Quantum free energy of a cubic–quartic well at T = 1/2

With ħ and Boltzmann's constant 1, H = p²/2 + V on the whole line, and V = x⁴ + x³ − (1/4)x². Bound F = −T ln Z, where Z = tr e^(−H/T).

Bounds are rounded outwards (lower ones down, upper ones up), and the gaps between them come from the printed numbers, unless stated otherwise.

Take a Gaussian state centred at −1/3 with variances 1/3 in x and 6/7 in p. By Wick, ⟨x⁴⟩ = 46/81, ⟨x³⟩ = −10/27 and ⟨x²⟩ = 4/9, so ⟨H⟩ = 3/7 + 46/81 − 10/27 − 1/9 = 292/567. The variances' product is (n + ½)² = 2/7, and that Bose occupation n gives the entropy S = (n + 1)ln(n + 1) − n ln n ≈ 0.1513. Any state has ⟨H⟩ − TS ≥ F (Gibbs–Bogoliubov), so F ≤ 0.4394.

Oscillator states |n⟩ of frequency 5/3 about −1/3 have ⟨H⟩ ≈ 0.54n² + 1.02333n + 0.459198, whose lowest values are 0.459, 2.023, 4.666, 8.389, 13.193. By Peierls's inequality their Boltzmann factors sum to at most Z, so all those with n ≤ 39 together give F ≤ 0.4377.

From below, V = (9/14)x² + (4/7)x − 16/49 + P with P = (x² + (1/2)x − 4/7)² ≥ 0. Dropping P lowers every level, and leaves a harmonic well with floor −200/441 at −4/9 and ω² = 9/7. The floor plus T ln(2 sinh(ω/2T)), about −0.45351 + 0.51230, gives F ≥ 0.0587.

Golden–Thompson, tr e^(A+B) ≤ tr e^A e^B, puts F above its classical value: Z ≤ √(T/2π) ∫e^(−V/T). The first factor is 0.2821, and interval arithmetic puts the integral at most 2.4147, so F ≥ 0.1919. Keeping ω²(x + 1/3)²/2 with the kinetic energy, for ω = 4/3, Mehler's kernel gives Z ≤ √(ω/(2π sinh(ω/T))) ∫exp((κ(x + 1/3)² − V)/T) with κ = ω²/2 − Tω tanh(ω/2T) ≈ 0.3088. The first factor is 0.17214, and with κ unrounded the integral is at most 3.0495, so F ≥ 0.3222.

Jensen's inequality for paths about their centroid (Feynman–Hibbs) smears V with variance 1/(12T) = 1/6 into x⁴ + x³ + (3/4)x² + (1/2)x + 1/24. The same formula then bounds Z from below, with an integral of at least 1.46275, so F ≤ 0.4426. Binding paths to their centroid with frequency ω = 5/3 (Feynman–Kleinert) cuts the variance to v = (T/ω²)(u coth u − 1) ≈ 0.142196, where u = ω/2T, and adds T ln(sinh u/u) − ω²v/2 ≈ 0.01569. The potential is then about x⁴ + x³ + 0.6032x² + 0.4266x + 0.04080. Unrounded, it gives an integral of at least 1.5298, so F ≤ 0.4202.

Another split, picked for its gap in a larger basis, is V = (7/2)x² + 2x − 4 + P with P = (x² + (1/2)x − 2)². Now keep P, and let Π project on the harmonic well's lowest states. The levels of ΠHΠ bound F from above. Replacing P by the smaller PΠ(ΠPΠ)⁻¹ΠP (Bazley–Fox) bounds it from below, and changes only finitely many harmonic levels, so the rest sum exactly. Gaps are relative to the estimated mean energy above V's minimum, Δ ≈ 0.784.
states | F ≥ | F ≤ | gap/Δ | time
2 | 0.286 | 0.587 | 38% | <0.01 s
4 | 0.4043 | 0.4070 | 0.34% | <0.01 s
6 | 0.4045 | 0.4064 | 0.24% | <0.01 s
8 | 0.404822 | 0.404879 | 0.0073% | <0.01 s
12 | 0.4048352 | 0.4048378 | 0.00033% | <0.01 s
16 | 0.4048357 | 0.4048358 | 1.3×10⁻⁵% | <0.01 s
With 8 states the first levels lie in [0.4312, 0.4313], [1.8958, 1.8963], [4.031, 4.035], [6.514, 6.519], [9.24, 9.44]. With the first split, 12 states would leave an unrounded gap of 0.088% of Δ.

These are the bounds on F over a range of temperatures, with each simple method's parameters chosen anew.
T | harmonic: F ≥ | classical: F ≥ | Mehler: F ≥ | 16 states | Gaussian: F ≤ | Peierls: F ≤ | Hibbs: F ≤ | Kleinert: F ≤
2 | −1.338 | −0.756 | −0.683 | [−0.641, −0.640] | −0.507 | −0.554 | −0.637 | −0.638
1 | −0.254 | 0.041 | 0.139 | [0.199, 0.200] | 0.266 | 0.250 | 0.212 | 0.206
1/2 | 0.058 | 0.191 | 0.322 | [0.404, 0.405] | 0.440 | 0.438 | 0.443 | 0.421
1/4 | 0.120 | 0.138 | 0.315 | [0.430, 0.431] | 0.459 | 0.459 | 0.580 | 0.454
1/8 | 0.124 | 0.035 | 0.270 | [0.431, 0.432] | 0.459 | 0.459 | 1.266 | 0.458